Ising model on the triangular lattice, with J₁, J₃ and Y

The infinite triangular lattice consists of the integer points (x, y), with metric R² = x² + xy + y². Each site has a spin σ = ±1, and H = Σ J σᵢσⱼ + Σ Y σᵢσⱼσₖσₗ, counting each pair once, with couplings labelled by symmetry class. Y acts on every image of the 4-site cluster (0,0), (1,0), (2,0), (0,1) (12 per site).

class | R² | example | pairs per site
1 | 1 | (0,0) to (1,0) | 3
3 | 4 | (0,0) to (2,0) | 3

Bound the ground-state energy per site, E₀, for (J₁, J₃, Y) = (3, 1, 1), (−4, 1, 1), (−4, −1, 1), (5, −1, 1) and (4, 1, −1).

With spatial averages C = ⟨σᵢσⱼ⟩ and U = ⟨σᵢσⱼσₖσₗ⟩, the energy per site is E = 3J₁C₁ + 3J₃C₃ + 12YU. An inequality that holds in every state of a small cluster can be averaged over all the cluster's symmetry images. That makes it a linear constraint on these moments in any configuration, periodic or not. Below, a, b, c, … are the values on a cluster's sites, in order, and brackets give the classes of their pairs. Each step adds a constraint that the last optimum violates, and minimizes E again. The steps were picked from a wider search, with the final certificate known.

For (3, 1, 1), E = 9C₁ + 3C₃ + 12U. Term by term, E ≥ −24 at the moments (C₁, C₃, U) = (−1, −1, −1).
On the equilateral triangle a (0,0), b (1,0), c (0,1) [all pairs in class 1], ⟨(a+b+c)²⟩ = 3 + 6C₁ ≥ 1, as the sum is odd, so L₁ = 1 + 3C₁ ≥ 0. It was −2 at the last optimum; now linear programming gives E ≥ −18 at (−1/3, −1, −1).
On the equilateral triangle a (0,0), b (2,0), c (0,2) [all pairs in class 3], (a+b+c)² ≥ 1 gives L₂ = 1 + 3C₃ ≥ 0. It was −2; now E ≥ −16 at (−1/3, −1/3, −1).
On a (0,0), b (1,0), c (2,0), d (0,1), add these lines, whose means follow the arrows:
  ad + bc → 2C₁
  abcd → U
Over 2⁴ states the least sum is −1, so L₃ = 1 + 2C₁ + U ≥ 0. It was −2/3; now E ≥ −13 at (0, −1/3, −1).
On the sites of L₃, add:
  bd → C₁
  ac → C₃
  abcd → U
Over 2⁴ states the least sum is −1, so L₄ = 1 + C₁ + C₃ + U ≥ 0. It was −1/3; now E ≥ −12 at (0, 0, −1).
On a (0,−1), b (−1,0), c (0,0), d (1,0), e (0,1), add:
  ab + de → 2C₁
  abcd + abce + acde + bcde → 4U
Over 2⁵ states the least sum is −2, so L₅ = 1 + C₁ + 2U ≥ 0. It was −1; now E ≥ −8 at (−1/3, −1/3, −1/3).
The certificate is E + 8 = L₁ + L₂ + 6L₅, in which no term is negative. From above, a search of periodic cells suggests σ = +1 only where x − y ≡ 0 mod 3 (3-site √3×√3 cell). Per cell 6 of 9 and 6 of 9 pairs are antiparallel, which matches the optimum, so E₀ = −8.
Relative to the ordering energy (a uniformly random configuration’s energy minus this one’s), 8, the gap went 200%, 125%, 100%, 63%, 50%, 0, and dropping one constraint reopens it to 50% (L₅). Dropping just L₁ or L₂ costs nothing. For general couplings the multipliers are J₁ − 2Y on L₁, J₃ on L₂ and 6Y on L₅. Varying Y alone, the proof holds for 0 ≤ Y ≤ 3/2. Below 0 the structure is beaten by σ = −1 only where x − y ≡ 0, 1 mod 4 (4-site cell), with moments (−1/3, −1/3, 1/3).

For (−4, 1, 1), E = −12C₁ + 3C₃ + 12U. With L₁ to L₅, E ≥ −25 at (1, −1/3, −1).
On (0,0), (1,0), (2,0) [ab, bc in class 1; ac in 3], (a−b+c)² ≥ 1 gives L₆ = 1 − 2C₁ + C₃ ≥ 0. It was −4/3; now E ≥ −21 at (1, 1, −1).
On the sites of L₃, add:
  −(ad + bc) → −2C₁
  abcd → U
Over 2⁴ states the least sum is −1, so L₇ = 1 − 2C₁ + U ≥ 0. It was −2; now E ≥ −53/5 at (1/5, −1/3, −3/5).
On the sites of L₅, add:
  ae + bd → 2C₃
  abcd + abce + acde + bcde → 4U
Over 2⁵ states the least sum is −2, so L₈ = 1 + C₃ + 2U ≥ 0. It was −8/15; now E ≥ −9 at (1/3, −1/3, −1/3).
The certificate is E + 9 = 6L₇ + 3L₈. Take σ = −1 only where y ≡ 0, 1 mod 4 (4-site cell). Per cell 4 of 12 and 8 of 12 pairs are antiparallel, which matches the optimum, so E₀ = −9.
Relative to the ordering energy, 9, the gap went 178%, 133%, 18%, 0, and dropping one constraint reopens it to 133% (L₇) or 18% (L₈). The simpler choice of σ = +1 only where x − y ≡ 0 mod 3 (3-site √3×√3 cell) has moments (−1/3, −1/3, −1/3), so the certificate's nonzero term is L₇ = 4/3, and it lies 6·(4/3) = 8 above the lower bound.

For (−4, −1, 1), E = −12C₁ − 3C₃ + 12U. With L₁ to L₈, E ≥ −63/5 at (1/5, 1, −3/5).
On the sites of L₃, add:
  −bd → −C₁
  −ac → −C₃
  abcd → U
Over 2⁴ states the least sum is −1, so L₉ = 1 − C₁ − C₃ + U ≥ 0. It was −4/5; now E ≥ −51/5 at (1/5, 1/5, −3/5).
On a (0,0), b (1,0), c (2,0), d (0,1), e (1,1), f (0,2), add:
  abcd + abce + abdf + adef + bcef + cdef → 6U
Over 2⁶ states the least sum is −2, so L₁₀ = 1 + 3U ≥ 0. It was −4/5; now E ≥ −9 at (1/3, 1/3, −1/3).
On the centred hexagon a (1,0), b (2,0), c (0,1), d (1,1), e (2,1), f (0,2), g (1,2), add:
  −4(ad + bd + cd + de + df + dg) → −24C₁
  −2(ag + bf + ce) → −6C₃
  3(abdf + abdg + acde + acdg + adeg + adfg + bcde + bcdf + bdef + bdfg + cdef + cdeg) → 36U
Over 2⁷ states the least sum is −18, so L₁₁ = 3 − 4C₁ − C₃ + 6U ≥ 0. It was −2/3; now E ≥ −57/7 at (3/7, 3/7, −1/7).
The certificate is E + 57/7 = (18/7)L₇ + (12/7)L₉ + (9/7)L₁₁. Take σ = −1 only where 2x − y ≡ 0 mod 7 (7-site √7×√7 cell). Per cell 6 of 21 and 6 of 21 pairs are antiparallel, which matches the optimum, so E₀ = −57/7.
Relative to the ordering energy, 57/7, the gap went 55%, 25%, 11%, 0, and dropping one constraint reopens it to 11% (L₇), 11% (L₉) or 11% (L₁₁). As U = −1/7 − (3/7)L₇ − (2/7)L₉ + (2/7)L₁₁, any configuration within ε of E₀ has −1/7 − (1/6)ε ≤ U ≤ −1/7 + (2/9)ε.

For (5, −1, 1), E = 15C₁ − 3C₃ + 12U. With L₁ to L₁₁, E ≥ −12 at (−1/3, 1, −1/3).
The certificate is E + 12 = 5L₁ + 4L₁₀ + 3(1 − C₃). Take σ = −1 only where y ≡ 0 mod 2 (2-site cell). Per cell 4 of 6 and 0 of 6 pairs are antiparallel, which matches the optimum, so E₀ = −12.
For general couplings the multipliers are J₁ on L₁, 4Y on L₁₀ and −3J₃ on (1 − C₃). Varying J₃ alone, the proof holds for J₃ ≤ 0. Above 0 the structure is beaten by σ = +1 only where x − y ≡ 0 mod 3 (3-site √3×√3 cell), with moments (−1/3, −1/3, −1/3).

For (4, 1, −1), E = 12C₁ + 3C₃ − 12U. With L₁ to L₁₁, E ≥ −17 at (−1/3, −1/3, 1).
On the sites of L₅, add:
  ab + de → 2C₁
  −(abcd + abce + acde + bcde) → −4U
Over 2⁵ states the least sum is −2, so L₁₂ = 1 + C₁ − 2U ≥ 0. It was −4/3; now E ≥ −9 at (−1/3, −1/3, 1/3).
The certificate is E + 9 = 2L₁ + L₂ + 6L₁₂. Take σ = −1 only where x − y ≡ 0, 1 mod 4 (4-site cell). Per cell 8 of 12 and 8 of 12 pairs are antiparallel, which matches the optimum, so E₀ = −9.
Relative to the ordering energy, 9, the gap went 89%, 0, and dropping one constraint reopens it to 18% (L₁), 22% (L₂) or 89% (L₁₂). As U = 1/3 + (1/6)L₁ − (1/2)L₁₂, any configuration within ε of E₀ has 1/3 − (1/12)ε ≤ U ≤ 1/3 + (1/12)ε.

The searches whose results were kept took 1 s.